A lower bound worked in full for HSiP, (4e, 4o)

The model geometry is linear, with these bond lengths in Å: Si–P 1.95; Si–H 1.49. H is the Coulomb Hamiltonian of 4 electrons in the 4 natural orbitals of a ¹A₁ CASSCF/cc-pVTZ solution, with 13 inner orbitals (9 a₁, 2 b₁, 2 b₂) kept full.

Orbitals (C2v labels; main atomic weights):
1 (b₁), 2 (b₂): π(Si–P); P 3p 57%, Si 3p 42%
3 (b₁), 4 (b₂): π*(Si–P); Si 3p 56%, P 3p 43%

With E_pq = Σ_σ a†_pσ a_qσ, and leaving out the constant energy of the nuclei and inner orbitals, H = Σ h_pq E_pq + ½ Σ (pq|rs)(E_pq E_rs − δ_qr E_ps). The integrals below, rounded to whole millihartrees (mEh), define this finite model, whose lower bounds say nothing about the continuum. Those not related to them by permutation symmetry are zero.
h₁₁ = −1262, h₂₂ = −1262, h₃₃ = −1042, h₄₄ = −1042, h₁₃ = 69, h₂₄ = 69
(11|11) = 338, (22|22) = 338, (33|33) = 331, (44|44) = 331, (11|22) = 308, (11|33) = 323, (11|44) = 297, (22|33) = 297, (22|44) = 323, (33|44) = 302
(12|12) = 15, (13|13) = 87, (14|14) = 10, (23|23) = 10, (24|24) = 87, (34|34) = 15
(11|13) = −25, (11|24) = −21, (12|14) = −2, (12|23) = −2, (12|34) = 13, (13|22) = −21, (13|24) = 68, (13|33) = −11, (13|44) = −10, (14|23) = 10, (22|24) = −25, (24|33) = −10, (24|44) = −11

Enclose its lowest singlet energy E by a trial state and a certificate short enough to check.

Energy bounds are rounded outwards (lower ones down, upper ones up), and floors on eigenvalues and the certificate's constant are rounded down. Gaps come from the printed energies.

The determinant Φ with occupations |2200⟩ has E₀ = 2h₁₁ + 2h₂₂ + (11|11) + (22|22) + 4(11|22) − 2(12|12) = −3170. These orthogonal functions have its spin:
E₃₁E₄₂Φ, with squared norm 4 and coupling to Φ 4(13|24) − 2(14|23) = 252
E₃₁²Φ/2, with coupling to Φ (13|13) = 87, lies −2h₁₁ + 2h₃₃ − (11|11) + (33|33) − 4(11|22) + 4(22|33) + 2(12|12) − 2(23|23) = 399 above it
E₄₂²Φ/2, with coupling to Φ (24|24) = 87
E₃₁²E₄₂²Φ/4, with coupling to Φ 0
On Φ and these, H − E₀ has the lower triangle [0; 252, 2244; 87, 246, 399; 87, 246, 0, 399; 0, 252, 87, 87, 842]. The coefficients 1, −0.08, −0.16, −0.16, 0.05 give E ≤ −3170 − 51.3094/1.0793 ≤ −3217.53. Full CI, which is numerically exact, gives E ≤ −3219.911, so the correlation energy E₀ − E is 49.911 mEh.

On 4 electrons, H is a sum over pairs of K = (h + h′)/3 + v, where h and h′ act on the pair's two electrons and v is their repulsion. A singlet has on average 3 singlet and 3 triplet pairs. Each costs at least K's lowest eigenvalue for its spin (the D condition). The normalized pair 11 has 2×(−1262)/3 + 338 = −503.3, and 12 has (−1262 − 1262)/3 + 308 ± 15. Here are K's blocks, as rounded lower triangles, each with a floor on its eigenvalues that was proved by exact elimination.
Singlet 11, 13, 22, 24, 33, 44: [−503.3; −2.8, −358.0; 15.0, −2.8, −503.3; −2.8, 23.0, −2.8, −358.0; 87.0, 17.0, 10.0, 0, −363.7; 10.0, 0, 87.0, 17.0, 15.0, −363.7] ≥ −552.8
Singlet 12, 14, 23, 34: [−518.3; 0, −461.0; 0, 81.0, −461.0; 78.0, 13.0, 13.0, −377.7] ≥ −553.4
Triplet 12, 14, 23, 34: [−548.3; 4.0, −481.0; −4.0, −55.0, −481.0; 58.0, 13.0, −13.0, −407.7] ≥ −569.2
Triplet 13, 24: [−532.0; 3.0, −532.0] ≥ −535.0
So E ≥ −3×553.4 − 3×569.2 = −3367.8, a gap of 296% of the correlation energy.

Holes give the Q condition. The full shell has the Fock elements F₁₁ = −1262 + 338 + 2×308 − 15 + 2×323 − 87 + 2×297 − 10 = 820, F₂₂ = −1262 + 338 + 2×308 − 15 + 2×297 − 10 + 2×323 − 87 = 820, F₃₃ = −1042 + 331 + 2×323 − 87 + 2×297 − 10 + 2×302 − 15 = 1021, F₄₄ = −1042 + 331 + 2×297 − 10 + 2×323 − 87 + 2×302 − 15 = 1021, F₁₃ = −27 and F₂₄ = −27, and the energy tr(h + F) = −926. Its 4 holes have −F for h and the same repulsion, and form 3 singlet and 3 triplet pairs.
Singlet 11, 13, 22, 24, 33, 44: [−208.7; −22.6, −203.7; 15.0, −2.8, −208.7; −2.8, 23.0, −22.6, −203.7; 87.0, −2.8, 10.0, 0, −349.7; 10.0, 0, 87.0, −2.8, 15.0, −349.7] ≥ −398.8
Singlet 12, 14, 23, 34: [−223.7; −14.0, −306.7; −14.0, 81.0, −306.7; 78.0, −1.0, −1.0, −363.7] ≥ −398.8
Triplet 12, 14, 23, 34: [−253.7; −10.0, −326.7; 10.0, −55.0, −326.7; 58.0, −1.0, 1.0, −393.7] ≥ −414.7
Triplet 13, 24: [−377.7; 3.0, −377.7] ≥ −380.7
So E ≥ −926 − 3×398.8 − 3×414.7 = −3366.5, a gap of 294%.

Subtracting squares first does better. Let γ_pq = ⟨E_pq⟩ and Γ_pq,rs = Σ_στ ⟨a†_pσ a†_qτ a_sτ a_rσ⟩ = Γ_qp,sr = Γ_rs,pq in a real state, so that ⟨H⟩ = Σ h_pq γ_pq + ½ Σ (pr|qs) Γ_pq,rs. ‖B‖² is ⟨B†B⟩ summed over any spin components, P†_pq = a†_p↑a†_q↓ + a†_q↑a†_p↓ (one term if p = q), and σ_pq = a†_p σ a_q with Pauli's matrices.
s₁ = ‖E₁₃ + 0.61E₂₄ + 0.27E₃₁ + 0.27E₄₂‖² = 0.0729γ₁₁ + 0.0729γ₂₂ + γ₃₃ + 0.3721γ₄₄ + 1.0729Γ₁₃,₃₁ + 0.445Γ₂₄,₄₂ + 0.54Γ₁₁,₃₃ + 0.8694Γ₁₂,₃₄ + 1.3658Γ₁₄,₃₂ + 0.3294Γ₂₂,₄₄
s₂ = ‖P†₁₁ + 0.97P†₂₂ + 0.22P†₃₃ + 0.21P†₄₄‖² = 2.0334 − γ₁₁ − 0.9409γ₂₂ − 0.0484γ₃₃ − 0.0441γ₄₄ + 0.5Γ₁₁,₁₁ + 0.47045Γ₂₂,₂₂ + 0.0242Γ₃₃,₃₃ + 0.02205Γ₄₄,₄₄ + 0.97Γ₁₁,₂₂ + 0.22Γ₁₁,₃₃ + 0.21Γ₁₁,₄₄ + 0.2134Γ₂₂,₃₃ + 0.2037Γ₂₂,₄₄ + 0.0462Γ₃₃,₄₄
s₃ = ‖E₂₄ + 0.19E₃₃ + 0.18E₃₁ + 0.17E₄₂‖² = 0.0324γ₁₁ + 0.0289γ₂₂ + 0.0361γ₃₃ + γ₄₄ + 0.0684γ₁₃ + 0.0324Γ₁₃,₃₁ + 1.0289Γ₂₄,₄₂ + 0.0361Γ₃₃,₃₃ + 0.36Γ₁₂,₃₄ + 0.0684Γ₁₃,₃₃ + 0.0612Γ₁₄,₃₂ + 0.34Γ₂₂,₄₄ + 0.4446Γ₂₃,₄₃
s₄ = ‖σ₁₃ + 0.9σ₂₄ − 0.23σ₃₁ − 0.23σ₄₂‖² = 0.1587γ₁₁ + 0.1587γ₂₂ + 3γ₃₃ + 2.43γ₄₄ − 2.1058Γ₁₃,₁₃ − 1.0529Γ₁₃,₃₁ − 1.7258Γ₂₄,₂₄ − 0.8629Γ₂₄,₄₂ + 1.38Γ₁₁,₃₃ + 0.874Γ₁₂,₃₄ + 1.748Γ₁₂,₄₃ − 3.8116Γ₁₄,₂₃ − 1.9058Γ₁₄,₃₂ + 1.242Γ₂₂,₄₄
s₅ = ‖E₄₃ + 0.97E₂₁ − 0.87E₁₂ − 0.86E₃₄‖² = 0.9409γ₁₁ + 0.7569γ₂₂ + γ₃₃ + 0.7396γ₄₄ + 1.6978Γ₁₂,₂₁ + 1.7396Γ₃₄,₄₃ − 1.6878Γ₁₁,₂₂ − 3.4084Γ₁₃,₂₄ + 3.4364Γ₁₄,₂₃ − 1.72Γ₃₃,₄₄
s₆ = ‖E₁₄ + E₂₃ − 0.1E₁₂ − 0.06E₂₁‖² = 0.0036γ₁₁ + 0.01γ₂₂ + γ₃₃ + γ₄₄ − 0.12γ₁₃ − 0.2γ₂₄ + 0.0136Γ₁₂,₂₁ + Γ₁₄,₄₁ + Γ₂₃,₃₂ + 0.012Γ₁₁,₂₂ − 0.12Γ₁₁,₂₄ − 0.12Γ₁₂,₂₃ − 0.2Γ₁₂,₄₁ − 0.2Γ₁₃,₂₂ + 2Γ₁₃,₄₂
s₇ = ‖E₁₂ + 0.92E₃₄ + 0.86E₂₁ + 0.83E₄₃‖² = 0.7396γ₁₁ + γ₂₂ + 0.6889γ₃₃ + 0.8464γ₄₄ + 1.7396Γ₁₂,₂₁ + 1.5353Γ₃₄,₄₃ + 1.72Γ₁₁,₂₂ + 3.2424Γ₁₃,₂₄ + 3.2676Γ₁₄,₂₃ + 1.5272Γ₃₃,₄₄
s₈ = ‖E₃₃ − 0.99E₄₄ + 0.94E₁₁ − 0.94E₂₂‖² = 0.8836γ₁₁ + 0.8836γ₂₂ + γ₃₃ + 0.9801γ₄₄ + 0.8836Γ₁₁,₁₁ − 1.7672Γ₁₂,₁₂ + 1.88Γ₁₃,₁₃ − 1.8612Γ₁₄,₁₄ + 0.8836Γ₂₂,₂₂ − 1.88Γ₂₃,₂₃ + 1.8612Γ₂₄,₂₄ + Γ₃₃,₃₃ − 1.98Γ₃₄,₃₄ + 0.9801Γ₄₄,₄₄
s₉ = ‖P†₁₃ − 0.93P†₁₁ + 0.25P†₂₄ + 0.08P†₂₂‖² = 2.9963 − 1.8649γ₁₁ − 0.0689γ₂₂ − γ₃₃ − 0.0625γ₄₄ + 1.86γ₁₃ − 0.04γ₂₄ + 0.43245Γ₁₁,₁₁ + Γ₁₃,₁₃ + Γ₁₃,₃₁ + 0.0032Γ₂₂,₂₂ + 0.0625Γ₂₄,₂₄ + 0.0625Γ₂₄,₄₂ − 1.86Γ₁₁,₁₃ − 0.0744Γ₁₁,₂₂ − 0.465Γ₁₁,₂₄ + 0.16Γ₁₃,₂₂ + 0.5Γ₁₃,₂₄ + 0.5Γ₁₃,₄₂ + 0.04Γ₂₂,₂₄
s₁₀ = ‖P†₂₄ − 0.97P†₂₂ + 0.2P†₁₁ + 0.02P†₁₃‖² = 2.9817 − 0.0404γ₁₁ − 1.9409γ₂₂ − 0.0004γ₃₃ − γ₄₄ − 0.008γ₁₃ + 1.94γ₂₄ + 0.02Γ₁₁,₁₁ + 0.0004Γ₁₃,₁₃ + 0.0004Γ₁₃,₃₁ + 0.47045Γ₂₂,₂₂ + Γ₂₄,₂₄ + Γ₂₄,₄₂ + 0.008Γ₁₁,₁₃ − 0.194Γ₁₁,₂₂ + 0.4Γ₁₁,₂₄ − 0.0388Γ₁₃,₂₂ + 0.04Γ₁₃,₂₄ + 0.04Γ₁₃,₄₂ − 1.94Γ₂₂,₂₄

In ⟨H⟩ − 111s₁ − 22s₂ − 69.4s₃ − 9.5s₄ − 10.9s₅ − 26s₆ − 7s₇ − 5s₈ − 7s₉ − 5s₁₀, these coefficients change:
constant: −2.0334×22 − 2.9963×7 − 2.9817×5 ≥ −80.62
γ₁₁: −1262 − 0.0729×111 + 22 − 0.0324×69.4 − 0.1587×9.5 − 0.9409×10.9 − 0.0036×26 − 0.7396×7 − 0.8836×5 + 1.8649×7 + 0.0404×5 ≈ −1258.54
γ₂₂: −1262 − 0.0729×111 + 0.9409×22 − 0.0289×69.4 − 0.1587×9.5 − 0.7569×10.9 − 0.01×26 − 7 − 0.8836×5 + 0.0689×7 + 1.9409×5 ≈ −1262.65
γ₃₃: −1042 − 111 + 0.0484×22 − 0.0361×69.4 − 3×9.5 − 10.9 − 26 − 0.6889×7 − 5 + 7 + 0.0004×5 ≈ −1222.66
γ₄₄: −1042 − 0.3721×111 + 0.0441×22 − 69.4 − 2.43×9.5 − 0.7396×10.9 − 26 − 0.8464×7 − 0.9801×5 + 0.0625×7 + 5 ≈ −1214.27
γ₁₃: 138 − 0.0684×69.4 + 0.12×26 − 1.86×7 + 0.008×5 ≈ 123.39
γ₂₄: 138 + 0.2×26 + 0.04×7 − 1.94×5 = 133.78
Γ₁₁,₁₁: 169 − 0.5×22 − 0.8836×5 − 0.43245×7 − 0.02×5 ≈ 150.45
Γ₁₂,₁₂: 308 + 1.7672×5 ≈ 316.84
Γ₁₂,₂₁: 15 − 1.6978×10.9 − 0.0136×26 − 1.7396×7 ≈ −16.04
Γ₁₃,₁₃: 323 + 2.1058×9.5 − 1.88×5 − 7 − 0.0004×5 ≈ 326.6
Γ₁₃,₃₁: 87 − 1.0729×111 − 0.0324×69.4 + 1.0529×9.5 − 7 − 0.0004×5 ≈ −31.34
Γ₁₄,₁₄: 297 + 1.8612×5 ≈ 306.31
Γ₁₄,₄₁: 10 − 26 = −16
Γ₂₂,₂₂: 169 − 0.47045×22 − 0.8836×5 − 0.0032×7 − 0.47045×5 ≈ 151.86
Γ₂₃,₂₃: 297 + 1.88×5 = 306.4
Γ₂₃,₃₂: 10 − 26 = −16
Γ₂₄,₂₄: 323 + 1.7258×9.5 − 1.8612×5 − 0.0625×7 − 5 ≈ 324.65
Γ₂₄,₄₂: 87 − 0.445×111 − 1.0289×69.4 + 0.8629×9.5 − 0.0625×7 − 5 ≈ −31.04
Γ₃₃,₃₃: 165.5 − 0.0242×22 − 0.0361×69.4 − 5 ≈ 157.46
Γ₃₄,₃₄: 302 + 1.98×5 = 311.9
Γ₃₄,₄₃: 15 − 1.7396×10.9 − 1.5353×7 ≈ −14.71
Γ₄₄,₄₄: 165.5 − 0.02205×22 − 0.9801×5 ≈ 160.11
Γ₁₁,₁₃: −50 + 1.86×7 − 0.008×5 = −37.02
Γ₁₁,₂₂: 15 − 0.97×22 + 1.6878×10.9 − 0.012×26 − 1.72×7 + 0.0744×7 + 0.194×5 ≈ 1.2
Γ₁₁,₂₄: −4 + 0.12×26 + 0.465×7 − 0.4×5 ≈ 0.38
Γ₁₁,₃₃: 87 − 0.54×111 − 0.22×22 − 1.38×9.5 = 9.11
Γ₁₁,₄₄: 10 − 0.21×22 = 5.38
Γ₁₂,₂₃: −4 + 0.12×26 = −0.88
Γ₁₂,₃₄: 136 − 0.8694×111 − 0.36×69.4 − 0.874×9.5 ≈ 6.21
Γ₁₂,₄₁: −4 + 0.2×26 = 1.2
Γ₁₂,₄₃: 20 − 1.748×9.5 ≈ 3.39
Γ₁₃,₂₂: −4 + 0.2×26 − 0.16×7 + 0.0388×5 ≈ 0.27
Γ₁₃,₂₄: 26 + 3.4084×10.9 − 3.2424×7 − 0.5×7 − 0.04×5 ≈ 36.75
Γ₁₃,₃₃: −22 − 0.0684×69.4 ≈ −26.75
Γ₁₃,₄₂: 20 − 2×26 − 0.5×7 − 0.04×5 = −35.7
Γ₁₄,₂₃: 26 + 3.8116×9.5 − 3.4364×10.9 − 3.2676×7 ≈ 1.88
Γ₁₄,₃₂: 136 − 1.3658×111 − 0.0612×69.4 + 1.9058×9.5 ≈ −1.75
Γ₂₂,₂₄: −50 − 0.04×7 + 1.94×5 = −40.58
Γ₂₂,₃₃: 10 − 0.2134×22 ≈ 5.31
Γ₂₂,₄₄: 87 − 0.3294×111 − 0.2037×22 − 0.34×69.4 − 1.242×9.5 ≈ 10.56
Γ₂₃,₄₃: −20 − 0.4446×69.4 ≈ −50.86
Γ₃₃,₄₄: 15 − 0.0462×22 + 1.72×10.9 − 1.5272×7 ≈ 22.04
Sharing each, unrounded, among its equal moments gives new integrals, and a new K.
Singlet 11, 13, 22, 24, 33, 44: [−538.11; 2.91, −531.80; 1.20, 0.19, −538.05; 0.27, 0.53, 2.84, −532.03; 9.11, 10.17, 5.31, 0, −500.18; 5.38, 0, 10.56, 15.98, 22.04, −489.28] ≥ −540.55
Singlet 12, 14, 23, 34: [−539.60; 1.90, −533.96; −0.87, 0.07, −538.04; 4.80, 10.57, −3.13, −515.12] ≥ −540.55
Triplet 12, 14, 23, 34: [−507.52; 0.70, −501.96; −0.01, 1.81, −506.04; 1.41, 10.57, 3.13, −485.70] ≥ −507.66
Triplet 13, 24: [−469.12; 36.23, −469.95] ≥ −505.77
So E ≥ −80.62 − 3×540.55 − 3×507.66 = −3225.25, a gap of 11%, and with the short trial state −3225.25 ≤ E ≤ −3217.53.

What each square buys, with the weights optimized afresh each time:
square | E ≥ with those up to it | E ≥ with all but it
s₁ | −3268.0 | −3334.5
s₂ | −3256.8 | −3233.5
s₃ | −3247.6 | −3239.4
s₄ | −3242.5 | −3237.0
s₅ | −3240.7 | −3235.2
s₆ | −3238.9 | −3233.6
s₇ | −3237.5 | −3234.3
s₈ | −3233.4 | −3228.4
s₉ | −3232.6 | −3233.0
s₁₀ | −3224.6 | −3232.6

A semidefinite program over all squares of aa, a†a† and a†a (DQG) certifies −3221.95 (a gap of 4.1%, in 0.02 s). Adding T1 and T2′, the sums of two squares of cubic operators whose three-electron terms cancel, gives −3220.518 (a gap of 1.2%, in 0.04 s).